Frustrating spins 1 and 5/2 on a square pyramid

Sites 1, 2, 3, 4 have spin s = 1; site 5 has spin s = 5/2. H = Σ J Sᵢ·Sⱼ over 8 bonds:
J = 1 on 1–4, 2–3, 3–5, 4–5
J = x on 1–2, 1–5, 2–5, 3–4
As x rises from 0, bound the first point x* at which the ground state's total spin changes.

Bounds are rounded outwards (lower ones down, upper ones up), and the intercepts and slopes of the states' lines are rounded up. Percentages come from the printed bounds.

Write H = A + xB. For x ≤ 0, Lieb–Mattis applies to the sublattices {1,2,5} and {3,4}, of spins 2×1 + 5/2 = 9/2 and 2×1 = 2, so S = 5/2. Let E be the lowest energy with S = 5/2, and F that of the other 6 sectors. Certified diagonalization (<0.1 s) gives, at x = 0:
S | multiplets | energy ≥ | slope ⟨B⟩ ≤
1/2 | 9 | −7.346 | −1.377
3/2 | 16 | −8.169 | 1.992
5/2 | 19 | −8.906 | 6.562
7/2 | 16 | −6.169 | 6.608
9/2 | 10 | −2.642 | 6.641
11/2 | 4 | 1.734 | 6.766
The one sector left out has energy ≥ 6.999.

Split B into solvable pieces, with S(…) summing spins:
  0.5 S(1,2,5)² ≥ 0.5×(1/2)×(3/2) = 0.375
  S₃·S₄ ≥ −1×(1 + 1) = −2
Subtract the squares' s(s+1) terms, 1×2 + 0.5×8.75 = 6.375. So B ≥ 0.375 − 2 − 6.375 = −8. By Weyl, F ≥ −8.169 − 8x while E's state at x = 0 gives E ≤ −8.905 + 6.562x, so x* ≥ 0.736/14.562 ≥ 0.0505.

E and F are concave, so they lie above their chords and below their states' lines ⟨A⟩ + x⟨B⟩. The spin holds while one of E's lines is under F's chords, and has changed once one of F's lines is under E's chords. A coarse scan first finds the spin changed at x = 0.5, so start there.
x = 0.5: E ≥ −5.967 with line −8.095 + 4.258x, and F ≥ −8.207 (S = 1/2) with line −7.054 − 2.303x.
  −8.905 + 6.562x minus F's chord is −0.736 at 0 and 2.583 at 0.5, so x* ≥ 0.5×0.736/3.319 ≥ 0.110.
  S = 3/2's line from x = 0, −8.168 + 1.992x, minus E's chord is 0.738 at 0 and −1.205 at 0.5, so x* ≤ 0.5×0.738/1.943 ≤ 0.190.
x = 0.15: E ≥ −7.937 with line −8.886 + 6.339x, and F ≥ −7.885 (S = 3/2) with line −8.15 + 1.775x.
  [0, 0.15] is safe: at worst, at 0.15, −7.935 < −7.885.
  −8.886 + 6.339x minus F's chord is −0.05015 at 0.15 and 2.4905 at 0.5, so x* ≥ 0.15 + 0.35×0.05015/2.54065 ≥ 0.1569.
  −8.15 + 1.775x minus E's chord is 0.05325 at 0.15 and −1.2955 at 0.5, so x* ≤ 0.15 + 0.35×0.05325/1.34875 ≤ 0.1639.
x = 0.167: E ≥ −7.8287 with line −8.8812 + 6.3032x, and F ≥ −7.8545 (S = 3/2) with line −8.1453 + 1.7418x.
  −8.8812 + 6.3032x minus F's chord is −0.05072 at 0.15 and 0.0259344 at 0.167, so x* ≥ 0.15 + 0.017×0.05072/0.0766544 ≥ 0.1612.
  −8.1453 + 1.7418x minus E's chord is 0.05297 at 0.15 and −0.0257194 at 0.167, so x* ≤ 0.15 + 0.017×0.05297/0.0786894 ≤ 0.1615.

So 0.1612 ≤ x* ≤ 0.1615. The width is 0.19% of the lower end, and Weyl's bound reached 31% of that end. To first order in x, S = 3/2 would cross at (−8.169 + 8.906)/(6.562 − 1.992) ≈ 0.161. Classical spins start to cant near 0.153. Further diagonalization finds a ground state with S = 3/2 at x = 0.162; S = 1/2 at x = 0.5, 1, 1.5, 2, 3, 5 and 10.